Is there a complete gap above band 1 of a centred rectangular lattice with plane group cm?

An atom in the infinite continuum has H = −∇² + V with

V = 6 cos x sin y + 4 cos 3x cos y.

The coordinates are the phases bᵢ·r of the conventional cell's reciprocal basis, so ∇² = ∂x² + 2∂y², with energies in units of ħ²b₁²/2m. Reciprocal vectors G = (h, j) have integer entries with h + j even, and |G|² = h² + 2j². Bound Δ = min E₂(k) − max E₁(k), over the whole Brillouin zone of the primitive cell.

Bounds are rounded outwards (lower ones down, upper ones up), and squared distances are rounded up. Percentages and bounds on Δ come from the printed numbers, unless marked “before rounding” or “by slope”.

Term by term V ≥ −(6×1 + 4×1) = −10, and subdividing the cell proves V ≥ v = −7.22. Treated as separate oscillators (uncertified), the wells give Δ ≈ 1.4.

well at (in units of π) | per primitive cell | V | curvatures κ | quanta √(2κ) | lowest level
(0, 1.31) | 1 | −7.21 | 14.4, 25.0 | 5.37, 7.07 | −0.99
(0.71, 3/4) | 2 | −5.20 | 5.91, 30.5 | 3.44, 7.81 | 0.43

Symmetry and time reversal leave 1/4 of the zone, a quadrilateral with corners Γ = (0, 0), (1, 0), (1, 1/4) and (0, 3/4), where |k|² ≤ 9/8. Plane waves up to a cutoff give upper bounds. On the rest H(k) ≥ d(G) = (|G| − |k|max)² − 7.22. If every d exceeds 0.6, subtracting Σ V|G⟩⟨G|V/(d − 0.6) over them (Schur) gives a lower matrix, whose levels below 0.6 are lower bounds at every k. Where a coarse search puts the edges, the two matrices give:

G² up to | waves | least d | E₁ at (1, 0) | E₂ at (1, 0)
8 | 9 | (√11 − 1.06)² − 7.22 ≈ −2.1 | ≤ −1.93, no lower bound | ≤ 0.38, no lower bound
19 | 23 | (√24 − 1.06)² − 7.22 ≈ 7.5 | [−2.48, −2.32] | [−0.39, −0.24]
44 | 51 | (√48 − 1.06)² − 7.22 ≈ 27.2 | [−2.38973, −2.38935] | [−0.30435, −0.30389]
88 | 99 | (√96 − 1.06)² − 7.22 ≈ 69.1 | [−2.38963, −2.38962] | [−0.30425, −0.30424]

With 99 waves, the symmetry points and corners show that Δ ≤ −0.3 + 2.39 = 2.09:

k | levels for V = 0 | E₁ | E₂
Γ | 0, 3 (×4) | [−2.54, −2.53] | [0.46, 0.47]
(1/2, 1/2) | 3/4 (×2) | [−2.46, −2.45] | [−0.05, −0.04]
(1, 0) | 1 (×2) | [−2.39, −2.38] | [−0.31, −0.30]
(1, 1/4) | 9/8 (×3) | [−2.41, −2.40] | [−0.23, −0.22]

In between, use that H(k) − |k|² is affine in k. Cut the domain into six cells and freeze the lowest state of each centre. Its energy is at least E₁ and convex in k, so the corners prove E₁ ≤ −2.16:

corners | top Ritz value there
Γ, (1/2, 0), (1/2, 1/8) | −2.44, −2.43, −2.42
Γ, (1/2, 1/8), (1/2, 1/2) | −2.35, −2.43, −2.23
Γ, (1/2, 1/2), (0, 3/4) | −2.18, −2.32, −2.16
(1/2, 0), (1, 0), (1/2, 1/8) | −2.43, −2.24, −2.42
(1/2, 1/8), (1, 0), (1, 1/4) | −2.33, −2.31, −2.33
(1/2, 1/8), (1, 1/4), (1/2, 1/2) | −2.36, −2.27, −2.35

For E₂, cut the domain afresh, and in each cell add to the lower matrix a large multiple of the projector on the centre's lowest state. That has rank one, so the least eigenvalue μ is still at most E₂. For any point c, μ − |k − c|² is concave in k, so its least value at the corners bounds the whole cell. With rounded entries this gives E₂ ≥ −0.43:

corners | μ there | c | squared distance to c | least difference
Γ, (1/2, 0), (1/2, 1/8) | 0.40, −0.02, −0.03 | (0.5, 0.08) | 0.27, 0.02, 0.01 | −0.04
Γ, (1/2, 1/8), (1/2, 1/2) | 0.38, −0.02, −0.16 | (0.48, 0.41) | 0.57, 0.17, 0.02 | −0.19
Γ, (1/2, 1/2), (0, 3/4) | 0.42, −0.16, −0.25 | (0.13, 0.6) | 0.74, 0.16, 0.07 | −0.32
(1/2, 0), (1, 0), (1/2, 1/8) | −0.03, −0.43, −0.03 | (1, 0) | 0.25, 0, 0.29 | −0.43
(1/2, 1/8), (1, 0), (1, 1/4) | −0.12, −0.34, −0.26 | (0.96, 0.04) | 0.23, 0.01, 0.09 | −0.35
(1/2, 1/8), (1, 1/4), (1/2, 1/2) | −0.06, −0.33, −0.05 | (0.94, 0.28) | 0.25, 0.01, 0.30 | −0.35

Conversely, E₁ ≥ −2.389630 at (1, 0) and E₂ ≤ −0.304240 there too, so Δ ≤ 2.085390. The slack is the distance to that, as a share of its size. Now bisect the worst cell repeatedly, each half keeping its parent's bound if that is better. Here the corner values and distances aren't rounded. For comparison, the last column uses only that √(E + 7.22) has slope at most 1 in k, with at least as many cells.

cells | max E₁ ≤ | min E₂ ≥ | Δ ≥ | slack | time | Δ ≥, by slope
2 + 2 | −1.96 | −0.81 | 1.15 | 45% | 35 ms | −4.29
6 + 6 | −2.16 | −0.43 | 1.73 | 17% | 0.1 s | −2.44
24 + 24 | −2.358 | −0.306 | 2.052 | 1.6% | 0.6 s | 0.08
100 + 100 | −2.389566 | −0.304243 | 2.085323 | 0.0032% | 2.5 s | 1.24

So 2.085323 ≤ Δ ≤ 2.085390, and the gap is complete. Before rounding, the cutoff's uncertainty in the two levels behind the upper bound makes up 6.1% of this interval. Discarding the cells whose bounds rule them out puts the maximum within 0.15 of (1, 0) and the minimum within 0.0028 of (1, 0), up to symmetry. The oscillator estimate is about 0.67 times the gap.

The same proof at other depths gives:

V scaled by | max E₁ | min E₂ | Δ
0.25 | [0.52, 0.53] | [0.91, 0.92] | [0.38, 0.40]
0.5 | [−0.34, −0.33] | [0.65, 0.66] | [0.98, 1.00]
0.75 | [−1.33, −1.31] | [0.24, 0.25] | [1.55, 1.58]
1 | [−2.389630, −2.389566] | [−0.304243, −0.304240] | [2.085323, 2.085390]